Cutting a C₂₁H₁₅ radical with four hexagons into fragments: lower bounds in the Hubbard model

The molecule is C₂₁H₁₅, with the SMILES [CH2]C=C1C=CC2=CC=CC3=CC=C(C4=CC=CC=C4)C1=C32. Its 21 carbons, numbered in that order, have one π orbital each, and the 24 bonds are 1–2–…–19, 20–21, 3–20, 6–21, 10–21, 13–20 and 14–19. The Hamiltonian is H = −t Σ hᵢⱼ + U Σ nᵢ↑nᵢ↓, where hᵢⱼ = Σσ (c†ᵢσ cⱼσ + h.c.) hops along a bond. Here t = 1 and U = 8, so energies are in units of t.

We bound E₀, the lowest energy of this finite lattice model with 21 π electrons, using interacting pieces of at most six atoms.

Bounds are rounded outwards (lower ones down, upper ones up). Gaps and percentages come from the printed numbers.

From above, the best determinant found gives −5.871 and a matrix-product state of bond dimension 300 gives E₀ ≤ −7.588, with a hopping energy of −14.5. For a lower bound, put xᵢ = nᵢ − 1 and qᵢ = xᵢ²/2. Since Σxᵢ = 0, the on-site terms equal 8Σqᵢ. If H is cut into pieces, E₀ is at least the sum of their lowest eigenvalues, each taken over all electron numbers N and spins S (Anderson's bound).

Start with the stars (an atom and its neighbours). A piece that lies inside a larger one is dropped. Each term is shared equally among those of the 20 pieces that contain it. Like pieces share a row.

piece | how many | N, S | energy ≥
−h₁₂ − (1/2)h₂₃ + 8q₁ + 4q₂ + 2q₃ | 1 | 3, 1/2 | −0.7116
−(1/2)(h₂₃ + h₃₄ + h₃,₂₀) + 4q₂ + 2(q₃ + q₂₀) + (8/3)q₄ | 1 | 4, 1 | −0.7138
−(1/2)(h₃₄ + h₄₅) + 2q₃ + (8/3)(q₄ + q₅) | 8 | 3, 1/2 | −0.5282
−(1/2)(h₃,₂₀ + h₁₃,₂₀ + h₂₀,₂₁) + 2(q₃ + q₁₃ + q₂₀ + q₂₁) | 2 | 4, 1 | −0.8137
−(1/2)(h₅₆ + h₆₇ + h₆,₂₁) + (8/3)(q₅ + q₇) + 2(q₆ + q₂₁) | 3 | 4, 1 | −0.7546
−(1/2)(h₇₈ + h₈₉) + (8/3)(q₇ + q₈ + q₉) | 4 | 3, 1/2 | −0.4988
−(1/2)(h₁₂,₁₃ + h₁₃,₁₄ + h₁₃,₂₀) + (8/3)q₁₂ + 2(q₁₃ + q₁₄ + q₂₀) | 1 | 4, 1 | −0.7844

So E₀ ≥ −0.7116 − 0.7138 − 8×0.5282 − 2×0.8137 − 3×0.7546 − 4×0.4988 − 0.7844 = −12.3218. The pieces' ground states disagree: ⟨h₁₂,₁₃⟩ is 0.78 in {12, 13, 14, 20} but 1.03 in {11, 12, 13} (the symmetry-averaged trial state has 0.60), and ⟨q₃⟩ is 0.020 in {1, 2, 3} but 0.102 in {2, 3, 4, 20} (the trial state has 0.047). Moving a little of a term to the piece where it contributes the higher energy raises the sum.

The next table tunes the shares, then adds a free-electron piece that spans the whole graph (its minimum is −Σ|one-electron levels|), and then lets overlapping pieces trade terms Sᵢ·Sⱼ, xᵢxⱼ and longer hops that cancel in the sum. A linking piece is a bond that those rings miss, with its neighbours if that makes at most six.

pieces | how many | atoms in each | equal | tuned | free piece | trades | gap/hopping energy | seconds
bonds | 24 | 2 | −22.09 | −21.79 | −19.57 | −19.57 | 83% | 4.8
stars | 20 | 3–4 | −12.33 | −9.71 | −9.71 | −9.55 | 14% | 9.9
connected triples | 34 | 3 | −13.72 | −11.43 | −11.43 | −11.39 | 26% | 17
hexagons with linking pieces | 6 | 5–6 | −9.83 | −9.20 | −9.20 | −9.07 | 10% | 26
connected sets of four | 57 | 4 | −13.29 | −9.28 | −9.28 | −8.98 | 9.6% | 120
bonds with all their neighbours | 23 | 4–6 | −11.76 | −8.84 | −8.84 | −8.58 | 6.8% | 100

For the bonds with all their neighbours, the three steps remove 70%, 0% and 6% of the equal shares' gap. The connected sets of four end above the hexagons with linking pieces, although the latter have up to six atoms.

Here is a whole certificate on the hexagons with linking pieces, with the shares from the column “tuned” rounded. A piece's slack is its mean in the trial state less its bound.

piece | copies | N, S | energy ≥ | slack
−(h₁₂ + h₂₃) − 0.5(h₃₄ + h₃,₂₀) + 8(q₁ + q₂) + 7q₃ + 1.2q₄ − 0.2q₂₀ | 1 | 4, 0 or 6, 0 | −1.116 | 0.129
−0.5(h₃₄ + h₃,₂₀ + h₂₀,₂₁) − (h₄₅ + h₅₆) − 0.6h₆,₂₁ + q₃ + 6.8q₄ + 8q₅ + 4q₆ + 4.1q₂₀ + 3.3q₂₁ | 1 | 6, 0 | −1.699 | 0.453
−(h₆₇ + h₇₈ + h₈₉ + h₉,₁₀) − 0.4(h₆,₂₁ + h₁₀,₂₁) + 4q₆ + 8(q₇ + q₈ + q₉) + 3.9q₁₀ + 1.5q₂₁ | 1 | 6, 0 | −1.907 | 0.374
−(h₁₀,₁₁ + h₁₁,₁₂) − 0.6h₁₀,₂₁ − 0.5(h₁₂,₁₃ + h₂₀,₂₁) − 0.3h₁₃,₂₀ + 4.1q₁₀ + 8q₁₁ + 7.3q₁₂ + 0.2q₁₃ + 3.4q₂₀ + 3.2q₂₁ | 1 | 6, 0 | −1.588 | 0.380
−0.5(h₁₂,₁₃ + h₁₄,₁₅ + h₁₄,₁₉) − h₁₃,₁₄ − 0.7h₁₃,₂₀ + 0.7(q₁₂ + q₂₀) + 7.8q₁₃ + 8.5q₁₄ + 0.6(q₁₅ + q₁₉) | 1 | 6, 0 | −1.123 | 0.261
−0.5(h₁₄,₁₅ + h₁₄,₁₉) − (h₁₅,₁₆ + h₁₆,₁₇ + h₁₇,₁₈ + h₁₈,₁₉) − 0.5q₁₄ + 7.4(q₁₅ + q₁₉) + 8(q₁₆ + q₁₇ + q₁₈) | 1 | 6, 0 | −1.798 | 0.046

So E₀ ≥ −1.116 − 1.699 − 1.907 − 1.588 − 1.123 − 1.798 = −9.231. The slacks add up to 1.643, which is this certificate's gap, and 28% of that lies in the piece on {3, 4, 5, 6, 20, 21}. The best entry in the table of all the cuts gives −8.58 ≤ E₀ ≤ −7.588.